Young-diagram inequalities for the SU(4) sawtooth chain

For each n ∈ ℤ, the sites aₙ and bₙ have four states (colours), P swaps two sites, and

H = Σₙ [4 [P(aₙ, bₙ) + P(bₙ, aₙ₊₁)] + 3 P(aₙ, aₙ₊₁)].

Bound the ground-state energy per cell, e, in exact rationals.

Bounds and percentage ranges are rounded outwards (lower ends down, upper ends up), but values after ≈ are rounded to the nearest. The gap and percentages come from the printed bounds.

Averaged over n, let x = ⟨P(aₙ, bₙ) + P(bₙ, aₙ₊₁)⟩/2 and y = ⟨P(aₙ, aₙ₊₁)⟩, so that e = 8x + 3y. A block here is two groups of sites, with one coupling inside each and one between them. The sum P(A) of all swaps in a group equals Σ(column − row) over the boxes of its Young diagram, which has at most four rows and is written by row lengths. The swaps across are P(A; B) = P(A ∪ B) − P(A) − P(B), and α⊗β → γ gives the diagrams of A, B and A ∪ B. A block's lowest level, averaged over its images under the lattice's symmetries, is a linear inequality on the means, and a linear program combines these.

Single bonds give x ≥ −1 and y ≥ −1, so e ≥ −8 − 3 = −11. Such blocks of three or four gain nothing in x and y alone.

Blocks of up to five sites:
- P(a₁, b₁, b₂, a₃; a₂) is least for [211]⊗[1] → [2111], at −5 + 2 = −3, so x + y ≥ −3/2 (the last optimum had −2).
- 2P(a₁, a₂; b₁) − P(a₁, a₂) is least for [11]⊗[1] → [111], at 2(−3 + 1) − (−1) = −3, tied with [2]⊗[1] → [21], so 4x − y ≥ −3.
Then e = 4(x + y) + (4x − y) ≥ −6 − 3 = −9. An optimal point is x = −9/10, y = −3/5. Such blocks of six gain nothing in x and y alone.

Bring in the uncoupled p = ⟨P(bₙ, bₙ₊₁)⟩ and q = ⟨P(aₙ, bₙ₊₁) + P(bₙ, aₙ₊₂)⟩/2, which must cancel in the end:
- P(a₁, b₁, a₃, b₃; a₂, b₂) is least for [211]⊗[2] → [2211], at −5 + 2 − 1 = −4, tied with [22]⊗[11] → [2211], [22]⊗[2] → [222] and [31]⊗[11] → [3111], so x + y + p + q ≥ −2.
- 2P(a₁, b₂; a₂) − P(a₁, b₂) is least for [11]⊗[1] → [111], at 2(−3 + 1) − (−1) = −3, tied with [2]⊗[1] → [21], so 2x + 2y − q ≥ −3.
- 2P(b₁, b₂; a₂) − P(b₁, b₂) is least for [11]⊗[1] → [111], at 2(−3 + 1) − (−1) = −3, tied with [2]⊗[1] → [21], so 4x − p ≥ −3.
Then e = (3/19)(4x − y) + (20/19)(x + y + p + q) + (20/19)(2x + 2y − q) + (20/19)(4x − p) ≥ −9/19 − 40/19 − 60/19 − 60/19 = −169/19 ≈ −8.8947. An optimal point is x = −17/19, y = −11/19, p = −11/19, q = 1/19.

Bring in the uncoupled r = ⟨P(aₙ, aₙ₊₂)⟩ and t = ⟨P(bₙ, bₙ₊₂)⟩, which must cancel in the end:
- 4P(a₁, b₁, b₂, a₃; a₂) − P(a₁, b₁, b₂, a₃) is least for [211]⊗[1] → [2111], at 4(−5 + 2) − (−2) = −10, tied with [31]⊗[1] → [311] and [4]⊗[1] → [41], so 6x + 8y − p − 2q − r ≥ −10.
- 2P(b₁, a₂, b₂, a₃; a₁, b₃) + 3P(b₁, a₂, b₂, a₃) is least for [1111]⊗[11] → [2211], at 2(−5 + 6 + 1) + 3×(−6) = −14, tied with [1111]⊗[2] → [3111] and [211]⊗[2] → [2211], so 13x + 5y + 5p + 7q + 2r + 2t ≥ −14.
- 2P(b₁, b₃; b₂) − P(b₁, b₃) is least for [11]⊗[1] → [111], at 2(−3 + 1) − (−1) = −3, tied with [2]⊗[1] → [21], so 4p − t ≥ −3.
- P(b₁, b₃) is ±1, so t ≤ 1.
Then e = (2/9)(6x + 8y − p − 2q − r) + (1/9)(13x + 5y + 5p + 7q + 2r + 2t) + (1/3)(2x + 2y − q) + (41/36)(4x − p) + (29/144)(4p − t) − (1/48)t ≥ −20/9 − 14/9 − 1 − 41/12 − 29/48 − 1/48 = −635/72 ≈ −8.8194. An optimal point is x = −7/8, y = −131/216, p = −1/2, q = 1/27, r = 35/108, t = 1.

All two-group blocks of up to six among seven consecutive sites (ordered a₁, b₁, a₂, …), with 9 unknowns, give e ≥ −8.8041 from 7 inequalities, a separate certificate that is not printed. The uncoupled p, q, r and t were picked with hindsight, by trying subsets of the means in this program's certificate.

From above, take products of antisymmetrized blocks. A swap is −1 inside one, and between blocks its mean is the chance of equal colours. Periods of 1, 2, 3 and 4 cells were searched.
- Single sites, repeated every two cells: give colour 1 to a₁, colour 2 to b₁, b₂ and colour 3 to a₂. Then x = 0 and y = 0, so e ≤ 0.
- Pairs, repeated every two cells: antisymmetrize a₁b₁ in colours {1, 2} and a₂b₂ in colours {3, 4}. Then x = (−2×1 + 2×0)/4 = −1/2 and y = 0, so e ≤ −4.
- Up to four sites, repeated every two cells: antisymmetrize a₁b₁a₂b₂ in a singlet. Then x = (−3×1 + 1/4)/4 = −11/16 and y = (−1 + 1/4)/2 = −3/8, so e ≤ −53/8 = −6.625.

Numerically, weighted clusters of 8 sites certify e ≥ −8.349 (4 s), and a matrix-product state of bond dimension 32 certifies e ≤ −7.734 (3 s). The gap between the rational bounds −8.8041 (from all two-group blocks) and −53/8 is 2.18, about 21% of the best upper bound's depth below the infinite-temperature energy of 2.75. By the numerical bounds, the rational lower bound's own error is 20 to 50% of that gap.

The matrix-product state has x = −0.806, y = −0.428, p = −0.284, q = 0.170, r = 0.368 and t = 0.365 (uncertified).

With coupling J on the y bonds, e = 8x + Jy. Leaving out the uncoupled pairs, the inequalities above give:

J | optimal x, y | e ≥
0 to 8 | −9/10, −3/5 | −36/5 − (3/5)J
8 to 16 | −1/2, −1 | −4 − J